The hyperfine ground state of a manganese ion with 7 nuclei

A spin 2, S₁, has H = Σ A S₁·I (model values, MHz) with 2 × ¹⁴N (I = 1, A = 8), 4 × ¹⁴N (I = 1, A = 6) and 1 × ⁵⁵Mn (I = 5/2, A = −30). Bound the lowest energy E₀.

Bounds are rounded outwards (lower ones down, upper ones up), term by term in the sums for δ. Errors come from the printed bounds.

E₀ is at least the sum of the minima of H's parts, and for spins a ≤ b a dot product lies between −a(b+1) and ab. Nucleus by nucleus, E₀ ≥ −2×8×1×(2 + 1) − 4×6×1×(2 + 1) − 30×2×(5/2) = −270.

Call the groups' total spins S₂ to S₄. A star of bonds has no sign problem, so by Perron–Frobenius the ground state has each at its largest size, K = 2×1 = 2 for S₂, 4×1 = 4 for S₃ and 5/2 for S₄. Lieb–Mattis gives its total spin, S = |2 + 4 − 5/2 − 2| = 3/2. The collinear state gives E₀ ≤ −2×(8×2 + 6×4 + 30×5/2) = −230, and group by group E₀ ≥ −8×2×(2 + 1) − 6×2×(4 + 1) − 30×2×(5/2) = −258.

Slice the couplings into nested layers, each with one coupling to a sum of spins S(…):
  2 S₁·S₂ ≥ −2×2×(2 + 1) = −12
  6 S₁·S(2,3) ≥ −6×2×(6 + 1) = −84
  −30 S₁·S₄ ≥ −30×2×(5/2) = −150
So E₀ ≥ −246.

The negative couplings give at least −150, and the positive ones can be treated better. Split S₁ into 4 spins 1/2, and minimize each alone. For spin 1/2 and A > 0 the ground state has every group up and the central spin down, mixed with single flip-flops. Its energy is −ΣAK/2 − δ, where the secular equation reads δ = Σ A²K/(2ΣAK + 2δ − A). Here 2ΣAK = 80 and A²K = 8²×2 = 128, 6²×4 = 144. The right side falls with δ, so upper and lower bounds alternate, starting from half the largest A:
  δ ≤ 4 gives δ ≥ 128/80 + 144/82 ≥ 1.6 + 1.756 = 3.356
  δ ≥ 3.356 gives δ ≤ 128/78.712 + 144/80.712 ≤ 1.627 + 1.785 = 3.412
  δ ≤ 3.412 gives δ ≥ 128/78.824 + 144/80.824 ≥ 1.6238 + 1.7816 = 3.4054
  δ ≥ 3.4054 gives δ ≤ 128/78.8108 + 144/80.8108 ≤ 1.6242 + 1.782 = 3.4062
So E₀ ≥ −150 − 4×(80/4 + 3.4062) = −243.6248.

From above, couple spins of sizes a and b to c (a ⊗ b → c), step by step. In a coupled state Sᵢ acts as gᵢS(X) (projection theorem), with g = 1 at first. Joining X to Y adds the energy G times the product S(X)·S(Y), where G = Σ A gᵢgⱼ over the bonds between them:
  Align S(1,4) to 9/2: g = 4/9 for spin 2 and 5/9 for spin 5/2, inner bonds −30×5 = −150.
  Align S(2,3) to 6: g = 1/3 for spin 2 and 2/3 for spin 4.
  S(1,4) with S(2,3), 9/2 ⊗ 6 → 3/2: product (3.75 − 24.75 − 42)/2 = −31.5, G = 8×(1/3)×(4/9) + 6×(4/9)×(2/3) = 80/27, energy −280/3.
So E₀ ≤ −150 − 280/3 = −730/3, with S = 3/2.

Diagonalizing 129 states certifies −243.432 ≤ E₀ ≤ −243.431 MHz. Measured from the upper end, and relative to the 13.431 that it gains below the collinear state, the errors are 198% for nuclei, 108% for groups, 19% for layers, 1.4% for δ and 0.73% for the coupled state. At total Sᶻ = 3/2, ⟨Sᶻ⟩ ≈ −1.196 for S₁, 1.338 for S₂, 2.854 for S₃ and −1.497 for S₄, which add up to it apart from rounding.